The vertical singlet–triplet gap of 8-oxoguanine, by partitioning

8-Oxoguanine, C₅H₅N₅O₂, has the SMILES Nc1nc2[nH]c(=O)[nH]c2c(=O)[nH]1, whose order numbers its heavy atoms. It is held planar, with these (y, z) in Å: N1 (1.11, 2.90), C2 (0.54, 1.66), N3 (1.32, 0.60), C4 (0.64, −0.57), N5 (1.20, −1.83), C6 (0.20, −2.83), O7 (0.37, −4.03), N8 (−0.99, −2.11), C9 (−0.73, −0.74), C10 (−1.61, 0.38), O11 (−2.83, 0.44), N12 (−0.83, 1.59), H on N1 (2.12, 2.95), H on N1 (0.58, 3.75). The other hydrogens lie on the outer bisectors, with N–H = 1.01 Å. Ĥ is the Coulomb Hamiltonian of 8 of its 16 valence π electrons (78 electrons in all are frozen) in 8 orbitals: π₅² π₆² π₇² π₈² of Hartree–Fock (RHF) in 6-31G, and the 4 virtual π combinations closest to the STO-3G space. Its rounded integrals define a finite-basis problem, not the continuum one. Energies are in mEh, with totals counted from E(RHF) = −613.996 Eh. The Fock levels are π₅ −475 (43% on N8), π₆ −451 (34% on N1), π₇ −413 (33% on N3), π₈ −298 (30% on C9), π₉ 162 (31% on C4), π₁₀ 206 (34% on C2), π₁₁ 281 (51% on C6) and π₁₂ 387 (24% on C9). Percentages are uncertified weights of orbitals on atoms and, below, of vectors in excitations i → a of the RHF determinant (only the largest are listed). The active orbitals are then relaxed to minimize the mean energy of the two states below (CASSCF), and keep their names.

Bound G = E(triplet) − E(singlet) between the lowest states of each spin in these orbitals (labels in Cs), from growing sets of perturbatively selected configurations. Bounds are rounded outwards. Widths are taken from the printed bounds; other table entries, intermediate steps and diagnostics use unrounded values.

As an exception, the bounds on G come from the printed bounds on the two energies. The Ritz bound U is rounded up.

Each set starts from the heaviest configuration in its spin's lowest state, as found by an untimed diagonalization. The kept configurations give a Ritz bound U, with residual r. Replacing Ĥ's block among the others by anything smaller gives a lower bound, as a small Schur complement. Two choices are a flat floor q, and a scaled diagonal U + κ(D − U), with D each configuration's mean energy. The best q and κ are found from that whole block, and proved by Cholesky factorizations. For small r, the scaled bound is usually about U − e₂/κ, where e₂ = Σr²/(D − U) is the second-order correction.

The singlet (1764 ¹A′ states) starts from RHF's occupations. Its largest second-order terms are 4.17 (π₈² → π₉²), 2.43 (π₅² → π₁₁²) and 2.09 (π₈² → π₁₂²). With a residual norm of 187.81 and q = 176, the flat bound is 88.44 − √(87.56² + 187.81²) ≈ −118.8.
kept | ms | U | ‖r‖ | q | flat bound | e₂ | κ | scaled bound | state that limits κ
1 | 1400 | 0.9 | 188 | 176 | −118.8 | 38.7 | 0.43 | −73.9 | 46% π₈ → π₉
6 | 1400 | −7.2 | 173 | 181 | −112.6 | 30.4 | 0.45 | −67.8 | 47% π₈ → π₉
28 | 2600 | −27.4 | 114 | 186 | −81.7 | 12.2 | 0.48 | −52.7 | 42% π₈ → π₉
107 | 2600 | −38.3 | 55.1 | 296 | −49.3 | 2.00 | 0.59 | −42.0 | 8.4% π₅ π₆ π₈ → π₉ π₁₀ π₁₁
312 | 1500 | −39.8 | 33.1 | 331 | −43.3 | 0.614 | 0.63 | −40.9 | 6.0% π₅ π₆ π₇ → π₉ π₁₀ π₁₁
794 | 2700 | −40.42 | 13.3 | 917 | −40.62 | 0.0880 | 0.72 | −40.56 | 7.8% π₆² π₈ → π₉ π₁₀ π₁₁
With 312 kept, the scaled bound is 0.38 under the uncertified −40.517, and the flat one 2.8. Plain U − e₂ is no bound: with 1 kept it gives −37.8, above that −40.517.

The triplet (2352 ³A′ states) starts from π₈ → π₉. Its largest second-order terms are 7.64 (π₈ → π₁₂), 2.48 (π₅² π₈ → π₉ π₁₁²) and 2.46 (π₅ → π₉). With a residual norm of 173.84 and q = 183, the flat bound is 172.18 − √(10.82² + 173.84²) ≈ −2.0.
kept | ms | U | ‖r‖ | q | flat bound | e₂ | κ | scaled bound | state that limits κ
1 | 5700 | 161.4 | 174 | 183 | −2.0 | 48.1 | 0.12 | 27.7 | 62% π₈ → π₁₀
9 | 5000 | 148.3 | 159 | 242 | 28.6 | 29.5 | 0.32 | 76.4 | 63% π₆ → π₉
34 | 5300 | 133.9 | 125 | 286 | 59.6 | 16.8 | 0.46 | 99.2 | 32% π₈ → π₁₁
132 | 5600 | 121.6 | 75.7 | 334 | 92.3 | 5.19 | 0.55 | 111.6 | 44% π₇ → π₁₀
400 | 5300 | 116.9 | 40.7 | 596 | 112.9 | 1.11 | 0.61 | 114.8 | 7.6% π₅ π₆ π₇ π₈ → π₉² π₁₀ π₁₁
1058 | 5800 | 115.77 | 17.7 | 625 | 115.09 | 0.174 | 0.72 | 115.51 | 6.0% π₅ π₆ π₈² → π₉² π₁₀²
With 400 kept, the scaled bound is 0.78 under the uncertified 115.576, and the flat one 2.7. Plain U − e₂ is no bound: with 9 kept it gives 118.8, above that 115.576. Ignoring the signs outside the kept 400, as Gershgorin's discs do, would cut κ from 0.61 to −0.79.

Row by row, with the better lower bound, G lies in [26.8, 235.3], [83.6, 216.1], [126.6, 186.6], [149.9, 163.6], [154.6, 157.8] and [155.93, 156.33]. The last is [4.243, 4.254] eV, with a width of 0.26% of the uncertified |G| = 156.1 mEh. In this space the singlet is lower, as row 1 is the first to show.